From D towards DQG, one inequality at a time: triplet CH₃P, (6e, 5o)

The model geometry, chosen for the triplet, is C3v, with these bond lengths in Å: C–P 1.85; each C–H 1.10. Angle: H1–C–H2 108°. H is the Coulomb Hamiltonian of 6 electrons in the 5 natural orbitals of a ³A″ CASSCF/def2-SVP solution, with 9 inner orbitals (7 a′, 2 a″) kept full. This finite model is defined by its integrals in double precision, and its lower bounds say nothing about the continuum.

Orbitals (Cs labels; main atomic weights):
1 (a′): mainly s; P 3s 81%, C 2p 13%
2 (a′): σ(C–P); P 3p 51%, C 2p 34%
3 (a′), 4 (a″): P 3p
5 (a′): σ*(C–P); P 3p 45%, C 2p 25%, non-valence 12%

The determinant Φ with occupations |22110⟩ and unpaired spins up lies at −380.1793 hartree. E is H's lowest triplet eigenvalue, in millihartree (mEh) from there, and −E will be called the correlation energy. Starting from the D lower bound, how much does each short violated inequality of type Q or G buy?

Energy bounds are rounded outwards (lower ones down, upper ones up). The gaps and percentages that follow come from the printed numbers, and are rounded up where marked ≤.

⟨H⟩ is linear in the one- and two-electron density matrices (the moments), so its minimum under conditions that every state obeys is a lower bound, here certified in interval arithmetic. The minimizing moments are called the optimum. With annihilators a, occupations n = a†a and their total N, ⟨B†B⟩ ≥ 0 for any linear combination B of monomials aa (D), a†a† (Q) or a†a (G). With S_z = S = 1, the sum rules are ⟨X(N↑ − 4)⟩ = ⟨X(N↓ − 2)⟩ = ⟨XS₊⟩ = 0 for X = 1 or a†a.

Full CI (24 ³A″ functions) gives a state Ψ with the leading weights |22110⟩ 0.980, |20112⟩ 0.011, |12111⟩ 0.0079, |02112⟩ 0.0011 and occupations 1.990, 1.979, 1.000, 1.000, 0.031. Ψ proves E ≤ −19.5764 and is numerically exact, so a lower bound's gap to that is its own slack. D gives E ≥ −1776.0, a gap of 8972% of the correlation energy, and DQG gives E ≥ −19.5765 (≤ 0.00052%, in 0.1 s). Each step below finds a few monomials that expose a violation in the last optimum, imposes the condition on all their combinations (a small block of its matrix), and minimizes again. Progress is given as a share of the way from D to DQG. Moments are uncertified, and those of the D optimum include the occupations 2.780, 2.982, 0.009, 0.009, 0.220.

Step 1. The optimum violates G on orbitals 1 [mainly s] and 2 [σ(C–P)]. For B = a†₂↑a₁↑, B†B = n₁↑(1−n₂↑) = n₁↑ − n₁↑n₂↑ has the mean 0.011 in Ψ, but −3.689 in that optimum. Then E ≥ −1234.7, up by 541.3, and 31% of the way.

Step 2. The optimum violates G on orbital 1 [mainly s]. For B = a†₁↑a₁↓, B†B = (1−n₁↑)n₁↓ = n₁↓ − n₁↑n₁↓ has the mean 0.002 in Ψ, but −1.293 in that optimum. Then E ≥ −1006.1, up by 228.6, and 44% of the way.

Step 3. The optimum violates G on orbitals 1 [mainly s] and 3 [P 3p]. For B = a†₁↑a₃↑, B†B = (1−n₁↑)n₃↑ = n₃↑ − n₁↑n₃↑ has the mean 0.003 in Ψ, but −1.105 in that optimum. Then E ≥ −1003.7, up by 2.4, and 44% of the way.

Step 4. The optimum violates G on orbitals 1 [mainly s] and 4 [P 3p]. For B = a†₁↑a₄↑, B†B = (1−n₁↑)n₄↑ = n₄↑ − n₁↑n₄↑ has the mean 0.003 in Ψ, but −2.159 in that optimum. Then E ≥ −864.4, up by 139.3, and 52% of the way.

Step 5. The optimum violates G on orbitals 1 [mainly s] and 2 [σ(C–P)]. Take B₁ = a†₁↑a₂↓ and B₂ = a†₂↑a₁↓.
rounded mean of | Ψ | after step 4
B₁†B₁ = (1−n₁↑)n₂↓ = n₂↓ − n₁↑n₂↓ | 0.003 | 0.323
B₂†B₂ = n₁↓(1−n₂↑) = n₁↓ − n₁↓n₂↑ | 0.011 | −0.253
B₁†B₂ = a†₂↓a₁↑a†₂↑a₁↓ = −a†₂↑a†₂↓a₁↓a₁↑ | −0.003 | 1.112
The last column's −0.253 for B₂ is already impossible, and the cross term makes it worse. For B = B₁ − B₂, ⟨B†B⟩ = 0.323 − 0.253 − 2×1.112 = −2.154, against 0.020 in Ψ. Then E ≥ −696.6, up by 167.8, and 61% of the way.

Step 6. The optimum violates Q on orbitals 1 [mainly s], 2 [σ(C–P)] and 5 [σ*(C–P)]. Take B₁ = a†₁↑a†₅↑ and B₂ = a†₂↑a†₅↑.
rounded mean of | Ψ | after step 5
B₁†B₁ = (1−n₁↑)(1−n₅↑) = 1 − n₁↑ − n₅↑ + n₁↑n₅↑ | 0.000 | 0.418
B₂†B₂ = (1−n₂↑)(1−n₅↑) = 1 − n₂↑ − n₅↑ + n₂↑n₅↑ | 0.000 | −0.249
B₁†B₂ = −(1 − n₅↑)a†₂↑a₁↑ | 0.000 | −1.028
The last column's −0.249 for B₂ is already impossible, and the cross term makes it worse. For B = B₁ + B₂, ⟨B†B⟩ = 0.418 − 0.249 − 2×1.028 = −1.887, against 0.000 in Ψ. Then E ≥ −658.9, up by 37.7, and 64% of the way.

Step 7. The optimum violates G on orbitals 1 [mainly s], 2 [σ(C–P)] and 5 [σ*(C–P)]. Take B₁ = a†₁↓a₂↓ and B₂ = a†₂↑a₅↑.
rounded mean of | Ψ | after step 6
B₁†B₁ = (1−n₁↓)n₂↓ = n₂↓ − n₁↓n₂↓ | 0.007 | 0.095
B₂†B₂ = (1−n₂↑)n₅↑ = n₅↑ − n₂↑n₅↑ | 0.011 | −0.230
B₁†B₂ = a†₂↓a₁↓a†₂↑a₅↑ = −a†₂↑a†₂↓a₅↑a₁↓ | −0.005 | 0.994
The last column's −0.230 for B₂ is already impossible, and the cross term makes it worse. For B = B₁ − B₂, ⟨B†B⟩ = 0.095 − 0.230 − 2×0.994 = −2.123, against 0.028 in Ψ. Then E ≥ −543.1, up by 115.8, and 70% of the way.

Step 8. The optimum violates G on orbitals 1 [mainly s], 2 [σ(C–P)] and 5 [σ*(C–P)]. Take B₁ = a†₂↓a₅↓ and B₂ = a†₁↑a₂↑.
rounded mean of | Ψ | after step 7
B₁†B₁ = (1−n₂↓)n₅↓ = n₅↓ − n₂↓n₅↓ | 0.011 | 0.110
B₂†B₂ = (1−n₁↑)n₂↑ = n₂↑ − n₁↑n₂↑ | 0.003 | −0.149
B₁†B₂ = a†₅↓a₂↓a†₁↑a₂↑ = a†₁↑a†₅↓a₂↓a₂↑ | 0.005 | 0.764
The last column's −0.149 for B₂ is already impossible, and the cross term makes it worse. For B = B₁ − B₂, ⟨B†B⟩ = 0.110 − 0.149 − 2×0.764 = −1.567, against 0.004 in Ψ. Then E ≥ −479.4, up by 63.7, and 74% of the way.

Step 9. The optimum violates G on orbitals 1 [mainly s], 2 [σ(C–P)] and 3 [P 3p]. Take B₁ = a†₃↑a₂↓ and B₂ = a†₃↑a₁↓.
rounded mean of | Ψ | after step 8
B₁†B₁ = n₂↓(1−n₃↑) = n₂↓ − n₂↓n₃↑ | 0.002 | −0.014
B₂†B₂ = n₁↓(1−n₃↑) = n₁↓ − n₁↓n₃↑ | 0.000 | −0.112
B₁†B₂ = (1 − n₃↑)a†₂↓a₁↓ | 0.000 | −0.437
The last column's −0.112 for B₂ is already impossible, and the cross term makes it worse. For B = B₁ + B₂, ⟨B†B⟩ = −0.014 − 0.112 − 2×0.437 = −1.000, against 0.002 in Ψ. Then E ≥ −479.4, with no visible gain.

Step 10. The optimum violates G on orbitals 1 [mainly s], 2 [σ(C–P)] and 4 [P 3p]. Take B₁ = a†₂↓a₄↑ and B₂ = a†₁↓a₄↑.
rounded mean of | Ψ | after step 9
B₁†B₁ = (1−n₂↓)n₄↑ = n₄↑ − n₂↓n₄↑ | 0.011 | 0.429
B₂†B₂ = (1−n₁↓)n₄↑ = n₄↑ − n₁↓n₄↑ | 0.005 | −0.201
B₁†B₂ = −n₄↑a†₁↓a₂↓ | 0.000 | −0.894
The last column's −0.201 for B₂ is already impossible, and the cross term makes it worse. For B = B₁ + B₂, ⟨B†B⟩ = 0.429 − 0.201 − 2×0.894 = −1.560, against 0.016 in Ψ. Then E ≥ −449.7, up by 29.7, and 76% of the way.

Some later steps, taken in the same way:
step | type | the block's lowest eigenvalue | E ≥ | of the way | gap over −E
15 | G | −0.55 | −347.6 | 81% | 1676%
20 | G | −0.37 | −272.7 | 86% | 1293%
30 | Q | −0.39 | −227.6 | 88% | 1063%
40 | Q | −0.28 | −135.7 | 93% | 593%

At step 10, withdrawing the block of step 1, 2, 3, 4, 5, 6, 7, 8, 9 or 10 would cost under 0.1, 145.2, 64.9, 72.5, 129.3, 54.0, 138.5, 64.9, 29.7 or 29.7 mEh. After step 40, the whole matrices still have an eigenvalue of −0.48 in Q and −0.69 in G.